Lattice gas on the hcp lattice, with a hard core, V₂, V₃, V₄ and V₄′

The infinite hcp lattice consists of the integer points (x, y, z) with x − y ≡ 0 mod 3 for even z and x − y ≡ 1 mod 3 for odd z, with metric R² = x² + xy + y² + 2z². Each site has an occupation n = 0 or 1, and H = Σ V nᵢnⱼ, counting each pair once, with couplings labelled by symmetry class. No two particles may form a pair of class 1 or 1′.

class | R² | example | pairs per site
1 | 3 | (0,0,0) to (1,1,0), Δz = 0 | 3
1′ | 3 | (0,0,0) to (1,0,1), Δz = ±1 | 3
2 | 6 | (0,0,0) to (0,2,1) | 3
3 | 8 | (0,0,0) to (0,0,2) | 1
4 | 9 | (0,0,0) to (2,1,1), Δz = ±1 | 6
4′ | 9 | (0,0,0) to (3,0,0), Δz = 0 | 3

Bound the least energy per site E₀ at each density θ from 0 to close packing, for (V₂, V₃, V₄, V₄′) = (4, −3, 2, −2), (4, 4, 2, 1), (6, −3, 2, 3), (6, −3, 3, 2), (10, 3, 6, 4), (5, −3, 2, 1), (6, 3, 2, 1), (6, 5, 4, −6) and (4, −3, 3, 2).

With spatial averages θ = ⟨n⟩ and P = ⟨nᵢnⱼ⟩, the energy per site is E = 3V₂P₂ + V₃P₃ + 6V₄P₄ + 3V₄′P₄′. An inequality that holds in every state of a small cluster can be averaged over all the cluster's symmetry images. That makes it a linear constraint on these moments in any configuration, periodic or not. Below, a, b, c, … are the values on a cluster's sites, in order, and brackets give the classes of their pairs. Coexisting domains of two structures attain the chord between their points (θ, E). Kanamori's method proves a chord to be E₀ by writing E minus the chord as a sum of nonnegative terms.

For (4, −3, 2, −2), E = 12P₂ − 3P₃ + 12P₄ − 6P₄′. A search of periodic cells suggests these structures, with moments (θ, P₂, P₃, P₄, P₄′):
I: the empty lattice; (0, 0, 0, 0, 0); E = 0
II: particles only where 2x + 3z ≡ 1 mod 6 (6-site cell, space group P-62m); (1/6, 0, 1/6, 0, 1/6); E = −3/2
III: particles only where y + 2z ≡ 0 mod 4 (8-site cell, space group Pmmn); (1/4, 1/6, 1/4, 1/12, 1/12); E = 7/4

On the pair a (0,0,0), b (0,0,2) [in class 3], L₁ = ⟨b(1−a)⟩ = θ − P₃ ≥ 0.
On the right triangle a (0,0,0), b (3,0,0), c (1,0,1) [ac excluded; bc in class 2; ab in 4′], the integer N = a−b+c has ⟨N⟩ = θ and ⟨N²⟩ = 3θ − 2P₂ − 2P₄′, so N(N−1) ≥ 0 gives L₂ = θ − P₂ − P₄′ ≥ 0.
Chord I–II is exact, as E + 9θ = 3L₁ + 6L₂ + 18P₂ + 12P₄ ≥ 0.
On the tetrahedron a (0,0,0), b (0,3,0), c (1,0,1), d (−1,1,1) [ac, ad, cd excluded; bc, bd in 4; ab in 4′], N = a−b+c+d has ⟨N⟩ = 2θ and ⟨N²⟩ = 4θ − 4P₄ − 2P₄′, so N(N−1) ≥ 0 gives L₃ = θ − 2P₄ − P₄′ ≥ 0.
On a (0,0,0), b (1,1,0), c (−1,2,0), d (1,0,1), e (2,1,1), f (0,2,1) [ab, ac, ad, bc, bd, be, bf, cf, de, df, ef excluded; af, cd in 2; ae, ce in 4], N = a+b+c+d+e+f has ⟨N⟩ = 6θ and ⟨N²⟩ = 6θ + 4P₂ + 4P₄, so (N−1)(N−2) ≥ 0 gives L₄ = 1 − 6θ + 2P₂ + 2P₄ ≥ 0.
Chord II–III is exact, as E − (39θ − 8) = 3L₁ + 4L₂ + 2L₃ + 8L₄ ≥ 0.
On the tetrahedron a (2,−1,0), b (0,0,0), c (3,0,0), d (0,2,1) [ab, ac excluded; bd in 2; ad, cd in 4; bc in 4′], N = a+b+c−d has ⟨N⟩ = 2θ and ⟨N²⟩ = 4θ − 2P₂ − 4P₄ + 2P₄′, so N(N−1) ≥ 0 gives L₅ = θ − P₂ − 2P₄ + P₄′ ≥ 0.
Also 1/4 − θ = (1/4)L₂ + (1/4)L₄ + (1/4)L₅, so III is close-packed.

So at chemical potential μ the ground state has θ = 1/6 for −9 < μ < 39. A linear program at fixed θ also bounds E₀, starting from the range that the one-site moment leaves each term alone (Fréchet's inequalities). The table gives its bound at the θ of II and III as larger clusters are admitted, and the worst gap there, relative to |E| = 7/4 of III.

θ | 1/6 | 1/4 | gap
each term alone (Fréchet) | −3/2 | −9/4 | 229%
plus L on ≤ 3 sites | −3/2 | −9/4 | 229%
plus L on ≤ 4 sites | −3/2 | −9/4 | 229%
plus L on ≤ 6 sites | −3/2 | 7/4 | 0

For (4, 4, 2, 1), E = 12P₂ + 4P₃ + 12P₄ + 3P₄′. The candidates are:
I: θ = 0, E = 0
IV: particles only at (0,0,0), with periods (1,1,2), (1,1,−2), (−2,4,0) (8-site cell, space group Fmm2); (1/8, 0, 0, 0, 0); E = 0
V: particles only where 2x − z ≡ 1 mod 6 (6-site cell, space group R32); (1/6, 0, 0, 0, 1/6); E = 1/2
VI: particles only where 2x − z ≡ 0 mod 5 (10-site cell, space group C2/c); (1/5, 1/15, 0, 1/15, 1/15); E = 9/5
VII: particles only at (0,0,0), (0,2,1), with periods (0,0,2), (2,2,0), (−2,4,0) (8-site cell, D0₁₉ order); (1/4, 1/4, 1/4, 0, 0); E = 4

Chord I–IV is exact, as E = 12P₂ + 4P₃ + 12P₄ + 3P₄′ ≥ 0.
On a (0,0,0), b (1,1,0), c (−1,2,0), d (0,3,0), e (1,0,1), f (−1,1,1), g (2,1,1), k (0,2,1) [ab, ac, ae, af, bc, bd, be, bg, bk, cd, cf, ck, dk, ef, eg, ek, fk, gk excluded; ak, bf, ce, dg in 2; ag, cg, de, df in 4; ad, fg in 4′], N = a+b+c+d+e+f+g+k has ⟨N⟩ = 8θ and ⟨N²⟩ = 8θ + 8P₂ + 8P₄ + 4P₄′, so (N−1)(N−2) ≥ 0 gives L₆ = 1 − 8θ + 4P₂ + 4P₄ + 2P₄′ ≥ 0.
Chord IV–V is exact, as E − (12θ − 3/2) = (3/2)L₆ + 6P₂ + 4P₃ + 6P₄ ≥ 0.
On a (1,0,−1), b (0,0,0), c (3,0,0), d (1,0,1) [ab, bd excluded; ac, cd in 2; ad in 3; bc in 4′], N = a+b−c+d has ⟨N⟩ = 2θ and ⟨N²⟩ = 4θ − 4P₂ + 2P₃ − 2P₄′, so N(N−1) ≥ 0 gives L₇ = θ − 2P₂ + P₃ − P₄′ ≥ 0.
On a (0,0,0), b (1,1,0), c (−1,2,0), d (0,3,0), e (1,0,1), f (−1,1,1), g (0,2,1) [ab, ac, ae, af, bc, bd, be, bg, cd, cf, cg, dg, ef, eg, fg excluded; ag, bf, ce in 2; de, df in 4; ad in 4′], N = a+b+c+d+e+f+g has ⟨N⟩ = 7θ and ⟨N²⟩ = 7θ + 6P₂ + 4P₄ + 2P₄′, so (N−1)(N−2) ≥ 0 gives L₈ = 1 − 7θ + 3P₂ + 2P₄ + P₄′ ≥ 0.
Chord V–VI is exact, as E − (39θ − 6) = 3L₇ + 6L₈ + P₃ ≥ 0.
On the triangular bipyramid a (1,0,−1), b (2,−1,0), c (0,0,0), d (1,1,0), e (1,0,1) [ab, ac, ad, bc, bd, be, cd, ce, de excluded; ae in 3], N = a+b+c+d+e has ⟨N⟩ = 5θ and ⟨N²⟩ = 5θ + 2P₃, so (N−1)(N−2) ≥ 0 gives L₉ = 1 − 5θ + P₃ ≥ 0.
Chord VI–VII is exact, as E − (44θ − 7) = 3L₇ + 6L₈ + L₉ ≥ 0.
So θ = 1/8 for 0 < μ < 12, θ = 1/6 for 12 < μ < 39 and θ = 1/5 for 39 < μ < 44. At θ = 1/4 the linear program's bound, with Fréchet's inequalities always kept, drops from 4 to 47/12 without L₉. No other single L matters there.

For (6, −3, 2, 3), E = 18P₂ − 3P₃ + 12P₄ + 9P₄′. The candidates are:
I: θ = 0, E = 0
VIII: particles only at (0,0,0), with periods (0,0,2), (2,2,0), (−2,4,0) (8-site cell, space group P-6m2); (1/8, 0, 1/8, 0, 0); E = −3/8
IX: particles only where 4x − y ≡ 0, 7 mod 18 (12-site cell, space group P2₁/m); (1/6, 0, 1/6, 1/12, 0); E = 1/2
VII: θ = 1/4, E = 15/4

Chord I–VIII is exact, as E + 3θ = 3L₁ + 18P₂ + 12P₄ + 9P₄′ ≥ 0.
Chord VIII–IX is exact, as E − (21θ − 3) = 3L₁ + 3L₆ + 6P₂ + 3P₄′ ≥ 0.
Chord IX–VII is exact, as E − (39θ − 6) = 3L₁ + 6L₈ + 3P₄′ ≥ 0.
So θ = 1/8 for −3 < μ < 21 and θ = 1/6 for 21 < μ < 39.

For (6, −3, 3, 2), E = 18P₂ − 3P₃ + 18P₄ + 6P₄′. The candidates are:
I: θ = 0, E = 0
VIII: θ = 1/8, E = −3/8
II: θ = 1/6, E = 1/2
VII: θ = 1/4, E = 15/4

Chord I–VIII is exact, as E + 3θ = 3L₁ + 18P₂ + 18P₄ + 6P₄′ ≥ 0.
Chord VIII–II is exact, as E − (21θ − 3) = 3L₁ + 3L₆ + 6P₂ + 6P₄ ≥ 0.
Chord II–VII is exact, as E − (39θ − 6) = 3L₁ + 3L₄ + 3L₆ ≥ 0.
So θ = 1/8 for −3 < μ < 21 and θ = 1/6 for 21 < μ < 39.

For (10, 3, 6, 4), E = 30P₂ + 3P₃ + 36P₄ + 12P₄′. The candidates are:
I: θ = 0, E = 0
IV: θ = 1/8, E = 0
V: θ = 1/6, E = 2
VII: θ = 1/4, E = 33/4

Chord I–IV is exact, as E = 30P₂ + 3P₃ + 36P₄ + 12P₄′ ≥ 0.
Chord IV–V is exact, as E − (48θ − 6) = 6L₆ + 6P₂ + 3P₃ + 12P₄ ≥ 0.
Chord V–VII is exact, as E − (75θ − 21/2) = (9/2)L₆ + 3L₇ + 6L₈ + 6P₄ ≥ 0.
So θ = 1/8 for 0 < μ < 48 and θ = 1/6 for 48 < μ < 75.

For (5, −3, 2, 1), E = 15P₂ − 3P₃ + 12P₄ + 3P₄′. The candidates are:
I: θ = 0, E = 0
VIII: θ = 1/8, E = −3/8
II: θ = 1/6, E = 0
III: θ = 1/4, E = 3

Chord I–VIII is exact, as E + 3θ = 3L₁ + 15P₂ + 12P₄ + 3P₄′ ≥ 0.
Chord VIII–II is exact, as E − (9θ − 3/2) = 3L₁ + (3/2)L₆ + 9P₂ + 6P₄ ≥ 0.
Chord II–III is exact, as E − (36θ − 6) = 3L₁ + 3L₄ + 3L₈ ≥ 0.
So θ = 1/8 for −3 < μ < 9 and θ = 1/6 for 9 < μ < 36.

For (6, 3, 2, 1), E = 18P₂ + 3P₃ + 12P₄ + 3P₄′. The candidates are:
I: θ = 0, E = 0
IV: θ = 1/8, E = 0
V: θ = 1/6, E = 1/2
VI: θ = 1/5, E = 11/5
III: θ = 1/4, E = 5

Chord I–IV is exact, as E = 18P₂ + 3P₃ + 12P₄ + 3P₄′ ≥ 0.
Chord IV–V is exact, as E − (12θ − 3/2) = (3/2)L₆ + 12P₂ + 3P₃ + 6P₄ ≥ 0.
Chord V–VI is exact, as E − (51θ − 8) = 2L₃ + 3L₇ + 8L₈ ≥ 0.
On a (1,0,−1), b (2,−1,0), c (0,0,0), d (3,0,0), e (−1,2,0), f (0,3,0), g (1,0,1), add these lines, whose means follow the arrows:
  2e + d + f → 4θ
  −(ad + dg) − 2(ae + eg) → −6P₂
  2ag → 2P₃
  −(af + fg) → −2P₄
  −(cd + cf) − 2be → −4P₄′
  de − bf → 0, in a further class 6, with R² = 12
Over 31 allowed states the least sum is 0, so L₁₀ = 2θ − 3P₂ + P₃ − P₄ − 2P₄′ ≥ 0.
Chord VI–III is exact, as E − (56θ − 9) = L₃ + 8L₈ + L₉ + 2L₁₀ ≥ 0.
So θ = 1/8 for 0 < μ < 12, θ = 1/6 for 12 < μ < 51 and θ = 1/5 for 51 < μ < 56. At θ = 1/4 the linear program's bound drops from 5 to 9/2 without L₃. No other single L matters there.

For (6, 5, 4, −6), E = 18P₂ + 5P₃ + 24P₄ − 18P₄′. The candidates are:
I: θ = 0, E = 0
V: θ = 1/6, E = −3
III: θ = 1/4, E = 19/4

Chord I–V is exact, as E + 18θ = 18L₂ + 36P₂ + 5P₃ + 24P₄ ≥ 0.
Chord V–III is exact, as E − (93θ − 37/2) = 4L₂ + 4L₃ + (37/2)L₄ + 5L₁₀ ≥ 0.
So θ = 1/6 for −18 < μ < 93. At θ = 1/4 the linear program's bound drops from 19/4 to 11/4 without L₃. No other single L matters there.

For (4, −3, 3, 2), E = 12P₂ − 3P₃ + 18P₄ + 6P₄′. The candidates are:
I: θ = 0, E = 0
VIII: θ = 1/8, E = −3/8
VII: θ = 1/4, E = 9/4

Chord I–VIII is exact, as E + 3θ = 3L₁ + 12P₂ + 18P₄ + 6P₄′ ≥ 0.
Chord VIII–VII is exact, as E − (21θ − 3) = 3L₁ + 3L₆ + 6P₄ ≥ 0.
So θ = 1/8 for −3 < μ < 21.

The searches whose results were kept took 0.2 s, with candidate clusters and inequalities already listed.